A particle in a convex octagon

The vertices are A(0, 0), B(3, 0), C(7, 1), D(8, 5), E(7, 6), F(3, 6), G(1, 4) and H(0, 2). Bound the lowest eigenvalue λ of the continuum −∇² with hard walls.

Bounds are rounded outwards (lower ones down, upper ones up), and mean energies are rounded up. Gaps and errors come from the printed bounds.

Each side has a linear function d that vanishes on it, and a point's distance from it is d/|∇d|.

side | function | length | value at (4, 3) | length/distance
AB | d₁ = y | 3 | 3 | 1
BC | d₂ = 4y + 3 − x | √17 | 11 | 17/11
CD | d₃ = y + 27 − 4x | √17 | 14 | 17/14
DE | d₄ = 13 − x − y | √2 | 6 | 1/3
EF | d₅ = 6 − y | 4 | 3 | 4/3
FG | d₆ = x + 3 − y | 2√2 | 4 | 1
GH | d₇ = 2x + 2 − y | √5 | 7 | 5/7
HA | d₈ = x | 2 | 4 | 1/2

The area is S = 37.5, the perimeter P = 23.725, and the last column adds up to Q = 7.6407. As d₂ + 3d₅ + d₆ = 24, the inradius is R ≤ 24/(√17 + 3 + √2) ≤ 2.812. With j = 2.4048255… the first zero of J₀, the classical inequalities for convex regions give:

name | inequality | bound
Hersch | λ ≥ (π/2R)² | 0.3120
Makai | λ ≥ (πP/4S)² | 0.2469
Faber–Krahn | λ ≥ πj²/S | 0.4844
Pólya–Szegő | λ ≤ j²Q/2S | 0.5892
Pólya | λ ≤ (πP/2S)² | 0.9877

Next, |∇ψ|² = (1/18)(∂xψ − 3∂yψ)² + (8/9)(∂xψ)² + (1/18)(∂xψ + 3∂yψ)². The longest chords in these directions are (24/13)×(1, −3) (between F and (63/13, 6/13)), (29/4)×(1, 0) (between H and (29/4, 2)) and 2×(1, 3) (between F and (1, 0)). On a chord t×v, the squared derivative along v costs at least π²/t², so λ ≥ π²(169/10368 + 128/7569 + 1/72) ≥ 0.4648.

Barta's bound is the infimum of −∇²φ/φ for a positive φ. With φ = d₁^0.5 d₂^0.5 d₃^0.8 d₄^0.4 d₅^0.7 d₆^0.4 d₇^0.1 d₈^0.8 that ratio is

0.25/d₁² + 4.25/d₂² + 2.72/d₃² + 0.48/d₄² + 0.21/d₅² + 0.48/d₆² + 0.45/d₇² + 0.16/d₈² − 2/(d₁d₂) − 0.8/(d₁d₃) + 0.4/(d₁d₄) + 0.7/(d₁d₅) + 0.4/(d₁d₆) + 0.1/(d₁d₇) − 6.4/(d₂d₃) + 1.2/(d₂d₄) + 2.8/(d₂d₅) + 2/(d₂d₆) + 0.6/(d₂d₇) + 0.8/(d₂d₈) − 1.92/(d₃d₄) + 1.12/(d₃d₅) + 3.2/(d₃d₆) + 1.44/(d₃d₇) + 5.12/(d₃d₈) − 0.56/(d₄d₅) + 0.08/(d₄d₇) + 0.64/(d₄d₈) − 0.56/(d₅d₆) − 0.14/(d₅d₇) − 0.24/(d₆d₇) − 0.64/(d₆d₈) − 0.32/(d₇d₈).

Exact Bernstein coefficients on 15 triangles show it to be at least 0.402. At (4, 3.3), where d = (3.3, 12.2, 14.3, 5.7, 2.7, 3.7, 6.7, 4), it is 0.4032. This bound is below Faber–Krahn's.

Crouzeix–Raviart elements prove λ₂ ≥ 1.10, so Temple's bound is mean − variance/(1.10 − mean). The trial states are d₁d₂d₃d₄d₅d₆d₇d₈ times a polynomial. The mean energy and variance below belong to the polynomial that is best for Temple, and Rayleigh's upper bound has its own.

degree | terms | mean | variance | Temple | Rayleigh | gap/Rayleigh | time
0 | 1 | 0.6358 | 0.28513 | 0.0215 | 0.6358 | 97% | 7 ms
1 | 3 | 0.6580 | 0.2464 | 0.1005 | 0.6164 | 84% | 8 ms
2 | 6 | 0.6381 | 0.1877 | 0.2317 | 0.5717 | 59% | 10 ms
4 | 15 | 0.6478 | 0.13661 | 0.3456 | 0.5531 | 38% | 20 ms
6 | 28 | 0.6535 | 0.1119 | 0.4028 | 0.5467 | 26% | 30 ms
8 | 45 | 0.6538 | 0.09515 | 0.4405 | 0.5443 | 19% | 50 ms

Lehmann–Goerisch with 986 quintic finite-element functions gives 0.5422864 ≤ λ ≤ 0.5422876. Measured from the latter, Temple's error at degree 8 is about 51 times Rayleigh's. At B, with 166.0°, ψ grows as r^1.08, but these polynomials as r².